Delsarte–Yudin bounds for 13 particles on the sphere S² with the Hertzian repulsion max(0, 1 − r/1.7)^(5/2)

N = 13 classical particles lie on the unit sphere in ℝ³, and r is the chord between two. The energy E sums max(0, 1 − r/1.7)^(5/2) over all 78 pairs, and E₀ is its minimum. Particles may coincide.

Bounds, including those on the energy's second difference in N, are rounded outwards (lower ones down, upper ones up). Gaps and the slack on the trial come from the printed bounds.

Write max(0, 1 − r/1.7)^(5/2) as f(t), with t = x·y = 1 − r²/2. The zonal polynomials of S² are P₁ = t, P₂ = (3t² − 1)/2, P₃ = (5t³ − 3t)/2, P₄ = (35t⁴ − 30t² + 3)/8, P₅ = (63t⁵ − 70t³ + 15t)/8, … By the addition theorem, each structure factor S_k = 1 + (2/13) Σ_pairs P_k(t) is a sum of squares. For h = Σ c_k P_k,
E = 84.5 c₀ − 6.5 h(1) + Σ_pairs (f − h) + 6.5 Σ_(k≥1) c_k S_k,
so E₀ ≥ 84.5 c₀ − 6.5 h(1) if h ≤ f and c₁, c₂, … ≥ 0. Numerically f = 0.0917 + 0.208 P₁ + 0.201 P₂ + 0.130 P₃ + 0.0741 P₄ + 0.0489 P₅ + 0.0359 P₆ + 0.0262 P₇ + 0.0204 P₈ + … No coefficient with 1 ≤ k ≤ 20 is below −10⁻⁵.

Linear programs find h, and interval arithmetic proves h ≤ f. The dual optimum (uncertified) gives a particle w partners at each contact point t, and its first negative S_k shows the least degree worth trying next.
degree | t (w) with w ≥ 0.01 | f(t) | lower bound | next S_k ≤ −0.002 (k ≤ 30) | seconds
1 | −0.083 (12) | 0.007 | 0.51 | S₂ = −4.9 | 0.04
2 | −1 (2.9), 0.212 (9.1) | 0, 0.035 | 2.06 | S₃ = −4.6 | 0.09
3 | −0.632 (5.7), 0.41 (6.3) | 0, 0.078 | 3.217 | S₄ = −2.2 | 0.06
4 | −1 (1.1), −0.625 (1), −0.377 (4.8), 0.48 (5.2) | 0, 0, 9×10⁻⁵, 0.101 | 3.4144 | S₅ = −0.60 | 0.04
5 | −1 (0.63), −0.784 (1.7), −0.317 (4.7), 0.491 (5) | 0, 0, 0.0004, 0.105 | 3.4175 | S₉ = −1.5 | 0.07
9 | −0.949 (1.3), −0.561 (2.2), −0.301 (2.7), −0.145 (0.88), 0.494 (4.9) | 0, 0, 0.001, 0.004, 0.106 | 3.4218 | S₁₀ = −0.24 | 0.08
12 | −0.952 (1.3), −0.594 (1.8), −0.318 (3.5), −0.035 (0.56), 0.495 (4.9) | 0, 0, 0.0004, 0.009, 0.107 | 3.4221 | S₁₅ = −0.55 | 0.07
16 | −0.955 (1.2), −0.788 (0.2), −0.58 (1.6), −0.344 (3.1), −0.113 (1), 0.494 (4.9) | 0, 0, 0, 0.0002, 0.005, 0.106 | 3.4224 | S₂₁ = −1.1 | 0.1
30 | −0.961 (1), …, −0.343 (1.9), −0.241 (1.5), −0.038 (0.41), 0.494 (4.9) | 0, …, 0.0002, 0.001, 0.009, 0.106 | 3.4226 | – | 0.2

The best of 300 descents has, numerically, the point group C2v, 6 kinds of site (4 + 2 + 2 + 2 + 2 + 1) and the Delaunay coordinations 4 (×1), 5 (×10), 6 (×2), with t from −0.998 to 0.603. Its S_k start 6.5×10⁻⁵, 0.00066, 0.018, 0.0076, 0.26, 3.4, 1.5, 0.48. Its verified energy gives 3.4226 ≤ E₀ ≤ 3.4492. Relative to the upper bound, the gap is 85% at degree 1, 40% at 2, 6.7% at 3, 1.0% at 4, 0.92% at 5, 0.79% at 9, 0.79% at 12, 0.78% at 16 and 0.77% at 30.

A short certificate is exactly
h = 0.07786 + 0.1705 P₁ + 0.1465 P₂ + 0.0702 P₃ + 0.0178 P₄ + 0.0017 P₅ + 0.0008 P₈ + 0.0009 P₉,
with h ≤ f proved on 28 subintervals. It has h(1) = 0.48626 against f(1) = 1, so E₀ ≥ 3.4184. Its slack on the trial is 0.0308. From unrounded values, the S_k supply 50.0% of that, including S₃ (26.1%), S₄ (2.9%), S₅ (9.5%) and S₈ (8.1%). The table shares out the rest, assigning the trial's pairs to the nearest local minimum of f − h.
t | P₁, P₂, P₃, P₄, P₅, P₈, P₉ | f | h | pairs | share of slack
−0.954 | −0.954, 0.865, −0.74, 0.586, −0.414, −0.093, 0.224 | 0 | −0.00012 | 8 | 6.5%
−0.561 | −0.561, −0.028, 0.4, −0.372, 0.055, 0.106, 0.164 | 0 | −0.00009 | 20 | 8.7%
−0.125 | −0.125, −0.477, 0.183, 0.317, −0.218, 0.132, −0.241 | 0.00475 | 0.00472 | 17 | 2.5%
0.494 | 0.494, −0.134, −0.44, −0.28, 0.103, −0.09, −0.272 | 0.10649 | 0.10648 | 33 | 32.3%

The same h gives E₀ ≥ 0.03893N² − 0.24313N for every N.
N | lower | upper
11 | 2.0361 | 2.0853
12 | 2.68836 | 2.69673
13 | 3.4184 | 3.4492
14 | 4.2264 | 4.2584
15 | 5.1123 | 5.1623
With the best bounds for 13, this puts E₀(14) − 2E₀(13) + E₀(12) between 0.016 and 0.110.